Completing the square for a sextic single well

(a) A particle on the line has H = −d²/dx² + V with V = 4x⁶ + 4x (ħ²/2m = 1). E₀ is its lowest energy. Bound E₀ from below by factorizing H, and from above by a trial state.
(b) As in (a), with V = 4x⁶ + 9x.

Bounds are rounded outwards (lower ones down, upper ones up). Gaps, and the percentages by which bounds miss, come from the rounded numbers as printed.

(a) For real W(x), integrating ‖ψ′ + Wψ‖² by parts gives H = A†A + U, with A = d/dx + W and U = V + W′ − W². As A†A ≥ 0, E₀ ≥ inf U, and a number lies under U if the difference can be written with no negative term.

With W = ax², U = 4x⁶ − a²x⁴ + (2a + 4)x, and inf U is largest near a = −1.95. For W = −2x²,
  W′ = −4x and W² = 4x⁴
  U = 4x⁶ − 4x⁴
  U + 3/5 = 4x⁶ − 4x⁴ + 3/5 = (x² − 2/3)²(4x² + 4/3) + 1/135 ≥ 0
so E₀ ≥ −3/5 = −0.6.

With W = bx² + a, U = 4x⁶ − b²x⁴ − 2abx² + (2b + 4)x − a², and inf U is largest near a = 0.250 and b = −2.00. For W = 1/4 − 2x²,
  W′ = −4x and W² = 4x⁴ − x² + 1/16
  U = 4x⁶ − 4x⁴ + x² − 1/16
  U + 1/16 = 4x⁶ − 4x⁴ + x² = 4x²(x² − 1/2)² ≥ 0
so E₀ ≥ −1/16 > −0.07.

With W = kx³ + bx + a, U = (4 − k²)x⁶ − 2bkx⁴ − 2akx³ + (3k − b²)x² + (4 − 2ab)x + b − a², and inf U is largest near a = 0.695, b = 1.45 and k = 1.41. For W = 3x³/2 + 11x/8 + 5/8,
  W′ = 9x²/2 + 11/8 and W² = 9x⁶/4 + 33x⁴/8 + 15x³/8 + 121x²/64 + 55x/32 + 25/64
  U = 7x⁶/4 − 33x⁴/8 − 15x³/8 + 167x²/64 + 73x/32 + 63/64
  U − 1/2 = (x + 1/2)²[(7/4)(x² − x/2 − 1)² + (1/4)(x − 3/4)² + 3/64] ≥ 0
so E₀ ≥ 1/2 = 0.5.

Upper bound. The mean energy of any trial state is at least E₀. Take ψ = φ = e^(−3(x + 1/3)²/2), so that ψ′/φ = −3x − 1. Averaging over the normalized φ², x is Gaussian with mean −1/3 and variance 1/6, so ⟨x⟩ = −1/3, ⟨x²⟩ = 5/18 and ⟨x⁶⟩ = 1403/5832. Then
  kinetic = ⟨9x² + 6x + 1⟩ = 5/2 − 2 + 1 = 3/2
  potential = ⟨4x⁶ + 4x⟩ = 1403/1458 − 4/3 = −541/1458
and E₀ ≤ 3/2 − 541/1458 = 823/729 < 1.13.

So 0.50 ≤ E₀ ≤ 1.13, a gap of 20% of the zero-point energy (3.23). Numerically (uncertified) E₀ ≈ 0.899. On the same scale the lower bounds −0.60, −0.07 and 0.50 miss it by 46%, 30% and 12%, and the upper by 7.2%. In the numerical state, and for the last W, ⟨A†A⟩ makes up 10% of E₀ − 1/2 and ⟨U − 1/2⟩ the other 90%.

(b) With W = ax³, U = (4 − a²)x⁶ + 3ax² + 9x, and inf U is largest near a = 2.00. For W = 2x³,
  W′ = 6x² and W² = 4x⁶
  U = 6x² + 9x
  U + 27/8 = 6x² + 9x + 27/8 = 6(x + 3/4)² ≥ 0
so E₀ ≥ −27/8 > −3.38.

Upper bound. Take ψ = φ = e^(−2(x + 1/2)²), so that ψ′/φ = −4x − 2. Averaging over the normalized φ², x is Gaussian with mean −1/2 and variance 1/8, so ⟨x⟩ = −1/2, ⟨x²⟩ = 3/8 and ⟨x⁶⟩ = 173/512. Then
  kinetic = ⟨16x² + 16x + 4⟩ = 6 − 8 + 4 = 2
  potential = ⟨4x⁶ + 9x⟩ = 173/128 − 9/2 = −403/128
and E₀ ≤ 2 − 403/128 = −147/128 < −1.14.

So −3.38 ≤ E₀ ≤ −1.14, a gap of 48% of the zero-point energy (4.70). Numerically (uncertified) E₀ ≈ −1.465. On the same scale the lower bound misses it by 41%, and the upper by 6.9%. In the numerical state, ⟨A†A⟩ makes up 51% of E₀ + 27/8 and ⟨U + 27/8⟩ the other 49%.